The saturation field of a spin-½ Heisenberg strip with two sites and two triangles per cell

Each cell n ∈ ℤ has spins aₙ and bₙ of length ½ (ħ = 1), and

H = H₀ − h Sᶻ_total, with H₀ = Σₙ [aₙ·bₙ + bₙ·aₙ₊₁ − aₙ·aₙ₊₁ + aₙ·aₙ₊₂].

Bracket h_sat, the least h at which the polarized state is a ground state.

Bounds are rounded outwards (lower ones down, upper ones up), but values after ≈ are rounded to the nearest. Excesses come from the printed numbers, and the one after “up to” is rounded up.

The polarized state has ⟨H₀⟩ = 3 × 1/4 − 1/4 = 0.5 per cell. A magnon (one spin lowered by a step) of momentum k costs an eigenvalue of h + T, where the Hermitian matrix T has

T_aa = −1 − cos k + cos 2k, T_bb = −1, T_ab = 0.5 (1 + e^(−ik)).

With u = cos k, det(h + T) = h² + 2u²h − uh − 3h − 2u² + 0.5u + 1.5. This is h(h − 2) at k = 0 and (h − 1)(h + 1) at k = π. Over all k, the largest root in h occurs at k ≈ 0.393π. Below it a magnon lowers the energy, so h_sat ≥ h₁ ≈ 2.54314.

For each spin let ν = ½ − Sᶻ and β = S⁺. Then, summing the quadratic form over sites, H = const + β†(h + T)β + V, with

V = Σₙ [ν(aₙ)ν(bₙ) + ν(bₙ)ν(aₙ₊₁) − ν(aₙ)ν(aₙ₊₁) + ν(aₙ)ν(aₙ₊₂)].

Magnons attract through ν(aₙ)ν(aₙ₊₁), so h₁ might not suffice.

N magnons that change H₀ by E prove h_sat ≥ −E/N. On Bloch sums of the magnon pairs a₁a₂, a₁b₂, a₁a₄ and b₁a₃ with momentum π, H₀ changes by [[−4, 0.5, 1, −0.5], [0.5, −2, 0, 0], [1, 0, −2, 0], [−0.5, 0, 0, −2]], with lowest level at most −4.5811, so h_sat ≥ 2.2905, not yet above h₁. Each row below limits the span from the first magnon to the last, in sites ordered a₁, b₁, a₂, …, which cramps the larger N.

N | greatest span | states | momentum | mean span | h_sat ≥ | above h₁?
2 | 48 | 96 | 0.79π | 20.7 | 2.5271 | no
3 | 24 | 552 | 0.69π | 14.1 | 2.4759 | no
4 | 16 | 1120 | 0 | 12.2 | 2.3341 | no
5 | 12 | 990 | 0 | 10.4 | 1.9784 | no
6 | 12 | 1584 | 0 | 11.4 | 1.7744 | no

From above, H is the sum of the translates of

K = (1/2) (a₁·b₁ + a₂·b₂ + b₁·a₂ + b₂·a₃) − (1/2) (a₁·a₂ + a₂·a₃) + a₁·a₃ − h[(1/3) (aᶻ₁ + aᶻ₂ + aᶻ₃) + (1/2) (bᶻ₁ + bᶻ₂)],

whose polarized state lies below all its states with 1, 2, 3 and 4 magnons beyond h ≈ 3.173, 2.519, 1.475 and 0.673 respectively (no larger number needs more than the highest of these), so h_sat ≤ 3.173. Longer runs of sites, and added terms that cancel between translates, give these upper bounds:

best cluster tried of each length | equal shares | best terms added | excess over 2.5431 | time
a₁…a₃ | 3.173 | 2.704 | 6.3% | 0.07 s
a₁…b₃ | 3.445 | 2.698 | 6.1% | 0.09 s
b₁…b₄ | 3.520 | 2.691 | 5.8% | 0.1 s
a₁…b₄ | 2.911 | 2.691 | 5.8% | 0.3 s
a₁…a₅ | 2.901 | 2.596 | 2.1% | 2 s

So 2.5431 ≤ h_sat ≤ 2.596, which leaves open an excess of up to 2.1% over h₁. The upper bound comes from the row a₁…a₅, by a separate certificate that is not printed.

With coupling g on aₙ·bₙ + bₙ·aₙ₊₁ + aₙ·aₙ₊₂:

g | h₁ | reached at | best upper bound on a₁…b₄
0.25 | 0.5 | k = 0 | 0.5001
0.5 | 1.0831 | k ≈ 0.292π | 1.0999
1.5 | 4.1031 | k ≈ 0.423π | 4.2836
2 | 5.6905 | k ≈ 0.438π | 5.8768
3 | 8.8932 | k ≈ 0.453π | 9.0632